Temple's bound with a proved gap for a 12-site piece of the triangular lattice in the Hubbard model

The sites, with one orbital each, lie on a triangular grid:

 1   2   3   4
   5       6
 7   8   9  10  11
              12

The 17 nearest-neighbour bonds are 1–2–3–4, 7–8–9–10–11–12, 1–5, 2–5, 3–6, 4–6, 5–7, 5–8, 6–9, 6–10 and 10–12. The Hamiltonian is H = −t Σ hᵢⱼ + U Σ nᵢ↑nᵢ↓, where hᵢⱼ = Σσ (c†ᵢσ cⱼσ + h.c.) hops along a bond. Here t = −1 and U = 2, so energies are in units of |t|.

With four electrons and total spin 0, this finite lattice model has 1,716 multiplets, with energies E₀ ≤ E₁ ≤ …. We bound E₀ from both sides, using only products of the Hamiltonian with vectors.

Bounds are rounded outwards: lower ones (including Temple's ρ) down, and upper ones (the mean energies) up. Differences and percentages come from the printed numbers.

Temple's inequality says that a state with mean energy m and variance σ² gives E₀ ≥ m − σ²/(ρ − m), provided that m < ρ ≤ E₁. It follows from ⟨(H − E₀)(H − ρ)⟩ ≥ 0. A Ritz value for E₁ is an upper bound, so it can't serve as ρ. But the repulsion is positive, so no level Eⱼ falls as U grows, and at U = 0 all are known. The one-electron levels are −2, −1.7863, −1.5493, −1.3823, −1, −0.8055, −0.5023, 0.3537, 1.3204, 1.8408, 2.4763 and 3.0344. Listing their occupations from the lowest up, the free singlets begin:

level | occupations | energy
E₀ | 22 | −7.5726
E₁ | 211 | −7.3356
E₂ | 2101 | −7.1686
E₃ | 121 | −7.1219
E₄ | 202 | −7.0986
E₅ | 1201 | −6.9549
E₆ | 2011 | −6.9316
E₇ | 112 | −6.8849
E₈ | 21001 | −6.7863
E₉ | 2002 | −6.7646
E₁₀–E₁₁ | 1111 | −6.7179
E₁₂ | 022 | −6.6712
E₁₃ | 210001 | −6.5918
E₁₄ | 12001 | −6.5726
E₁₅ | 1102 | −6.5509

The free E₁ gives ρ = −7.336, but at U = 2 the best trial state has m = −6.902295, which is above it. So start from E₁₅ ≥ −6.551 and raise U in steps, with the start and the steps planned from the numerical low spectrum up to the final U. Eⱼ ≥ x means that at most j levels lie below x, so finding i of them in a window under x leaves at most j − i below the window, there and at all larger U. Residuals verify each value to 10⁻⁴ (0.09 s in all, without the planning).

U | known | eigenvalues found below that | conclusion
0.05 | E₁₅ ≥ −6.551 | −6.5560, −6.5682 | E₁₃ ≥ −6.569
0.2 | E₁₃ ≥ −6.569 | −6.5748, −6.6343, −6.6389, −6.6570 | E₉ ≥ −6.658
0.4 | E₉ ≥ −6.658 | −6.6611, −6.7134, −6.7634, −6.7851 | E₅ ≥ −6.786
0.65 | E₅ ≥ −6.786 | −6.7907, −6.8334 | E₃ ≥ −6.834
1.25 | E₃ ≥ −6.834 | −6.8401 | E₂ ≥ −6.841
1.4 | E₂ ≥ −6.841 | −6.84892 | E₁ ≥ −6.850

So ρ = −6.850 is valid at U = 2, whereas such a chain from E₁₂ or E₁₃ is estimated to end near −6.91 or −6.89. The trial states are Lanczos vectors grown from the free ground singlet, which has Σ⟨nᵢ↑nᵢ↓⟩ = 0.0006 + 0.0401 + 0.0563 + 0.000001 + 0.0307 + 2×0.0737 + 0.0003 + 0.0862 + 0.1639 + 2×0.0027 ≈ 0.5309, and so m ≈ −7.5726 + 2×0.5309. The tridiagonal matrix begins with −6.51, −0.54, −0.30, 3.29, 3.20 on its diagonal and 1.19, 2.98, 4.19, 5.48 beside it. Lehmann's bound is Temple's for the vector of the same Krylov space that makes it highest. Widths are shares of the 0.392 that m gains in all.

Lanczos steps | m ≥ E₀ | σ² | ρ − m | Temple | width | Lehmann | width
0 | −6.510 | 1.42 | −0.340 | no bound | – | no bound | –
1 | −6.739 | 0.315 | −0.111 | no bound | – | no bound | –
2 | −6.800 | 0.204 | −0.050 | no bound | – | no bound | –
3 | −6.830 | 0.129 | −0.020 | no bound | – | no bound | –
4 | −6.852568 | 0.07997 | 0.002568 | −38.0 | 7946% | −35.1 | 7206%
6 | −6.875 | 0.0370 | 0.025 | −8.36 | 379% | −7.58 | 180%
8 | −6.8859 | 0.0193 | 0.0359 | −7.43 | 139% | −7.08 | 50%
10 | −6.892 | 0.0125 | 0.042 | −7.19 | 76% | −6.974 | 21%
12 | −6.897 | 0.00715 | 0.047 | −7.05 | 39% | −6.937 | 10%
15 | −6.9003 | 0.00270 | 0.0503 | −6.954 | 14% | −6.915 | 3.8%
20 | −6.90194 | 0.000502 | 0.05194 | −6.9117 | 2.5% | −6.9046 | 0.68%
25 | −6.90221 | 0.000097 | 0.05221 | −6.9041 | 0.48% | −6.90268 | 0.12%
30 | −6.902281 | 0.0000235 | 0.052281 | −6.90274 | 0.12% | −6.90239 | 0.028%
40 | −6.902295 | 0.00000011 | 0.052295 | −6.902298 | 0.00077% | −6.902297 | 0.00051%

Taking E₀ ≈ −6.902295, after 15 steps the upper bound is off by 0.0020 and Temple's by 0.052. The inequality allows the admixed states to sit at ρ, 0.0523 above E₀, while their typical excitation energy σ²/(m − E₀) is 0.00270/0.0020 ≈ 1.4. The numerical E₁ ≈ −6.763 in place of ρ would narrow Temple's last bracket by a factor of 2.66. Temple's last bound is −6.902298, and Lehmann's best gives −6.902297 ≤ E₀ ≤ −6.902295. This singlet is nondegenerate, with the next at least 0.052295 higher.